Stark shift of 3-silylthiophene at 50 kV/cm

Treat 3-silylthiophene (SMILES [SiH3]c1ccsc1) as a rigid rotor with principal axes a, b and c, ignoring nuclear spin. Its calculated dipole (B3LYP/def2-SVPD) is 0.34 D along the a axis and 0.32 D along the b axis. With no angular momentum about the field, a state is a function of the field's direction n = (x, y, z) in the frame (a, b, c). In GHz, with its rounded rotational constants, a coupling of 0.5034 per D·kV/cm and L = −i n×∇ on the unit sphere,

H = 6.55 L_x² + 1.42 L_y² + 1.18 L_z² − 8.56x − 8.05y.

Bound its lowest eigenvalue E, and how well 50 kV/cm orients the dipole. All claims are about this model, not about experiment.

Bounds, including derived ones and any figure marked "at least", are rounded outwards (lower ones down, upper ones up), and the field term's minimum is rounded down. Gaps and percentages come from the printed bounds.

The field term alone gives E ≥ −11.7506. To use the kinetic energy, take Barta's bound E ≥ min Hψ/ψ with ψ = exp(k·n). The linear part of this local energy is (2.6k_x − 8.56)x + (7.73k_y − 8.05)y, when k_z = 0, and the rest is −6.55(n×k)_x² − 1.42(n×k)_y² − 1.18(n×k)_z². Cancelling the linear part, with k ≈ (3.29, 1.04, 0), proves E ≥ −22.5, worse than before. The better choice k = (1.2, 0.6, 0) has

Hψ/ψ ≈ −5.44x − 3.412y − 0.4248x² + 1.6992xy − 1.6992y² − 4.4028z².

Add 4.403(x² + y² + z² − 1), which is zero, and complete the squares:

3.978(x + 0.2136y − 0.6837)² + 2.522(y − 0.4461)² + 0.0002z² − 6.7646.

Done in exact fractions, this gives E ≥ −6.765.

From above, k = (1.6, 0.76, 0) has |⟨n⟩| = coth 2|k| − 1/(2|k|) = 0.719402, with |k| = 1.77133, and energy (0.719402/1.77133)(1.3·1.6² + 3.865·0.76² − 8.56·1.6 − 8.05·0.76). Hence E ≤ −5.788.

For a convergent ladder, keep the spherical harmonics up to J, and within the rest replace the field term by its minimum, about −11.7506. That lowers H and leaves only shell J + 1 coupled; higher shells lie above 1.18(J + 2)(J + 3) − 11.7506. At J = 0 the coupled levels solve E = −8.56²/[3(−9.15 − E)] − 8.05²/[3(−4.02 − E)], the rest of shell 1 lies at −3.78, and the bound is the least of all these.

J | lower | Ritz (upper) | gap/|E| | time
0 | −12 | 0 | 206% | 5 ms
1 | −7.8 | −4.9 | 50% | 6 ms
2 | −5.90 | −5.76 | 2.4% | 5 ms
3 | −5.8348 | −5.8312 | 0.062% | 7 ms
4 | −5.833699 | −5.833647 | 0.00089% | 7 ms
5 | −5.8336869 | −5.8336864 | 8.6×10⁻⁶% | 9 ms

So the exponentials miss E by 16% from below and 0.78% from above, and the ladder passes them at J = 2 and J = 3. Second-order perturbation theory, −(8.56²/2.6 + 8.05²/7.73)/3 = −12.19, is too low by at least 6.3. Harmonic libration about the field, with quanta 5.266 and 9.484, gives half their sum less 11.7506, or −4.376, too high by at least 1.4. Taken alone, the dipole along a gives [−4.5225, −4.5224] and the dipole along b gives [−2.3518, −2.3517]; their sum is too low by at least 1.0.

E is concave in the field, and its slope against the relative field is −√(8.56² + 8.05²)⟨cos⟩, for the angle between dipole and field. At 49.5 and 50.5 kV/cm it is at least −5.75326 and −5.9143, against at most −5.83368 midway. So (−5.75326 + 5.83368)/0.01 ≤ √(8.56² + 8.05²)⟨cos⟩ ≤ (−5.83368 + 5.9143)/0.01, and for 3-silylthiophene ⟨cos⟩ lies in [0.6843, 0.6861]. The last Ritz state has ⟨n⟩ = (0.64, 0.319, 0), uncertified, for a dipole along (0.728, 0.685, 0). The next eigenvalue of this H, 2.6 above E without a field, lies in [0.703416, 0.703440] by the last row's matrices, which is 6.53710 to 6.53713 above it.

Gaps and ratios use the printed bounds unless stated. Intermediate decimals and uncertified values are each rounded from full precision, but the libration estimate uses the printed ones. The comparisons with E use the table's best bounds, which are tighter than the worked exponentials'.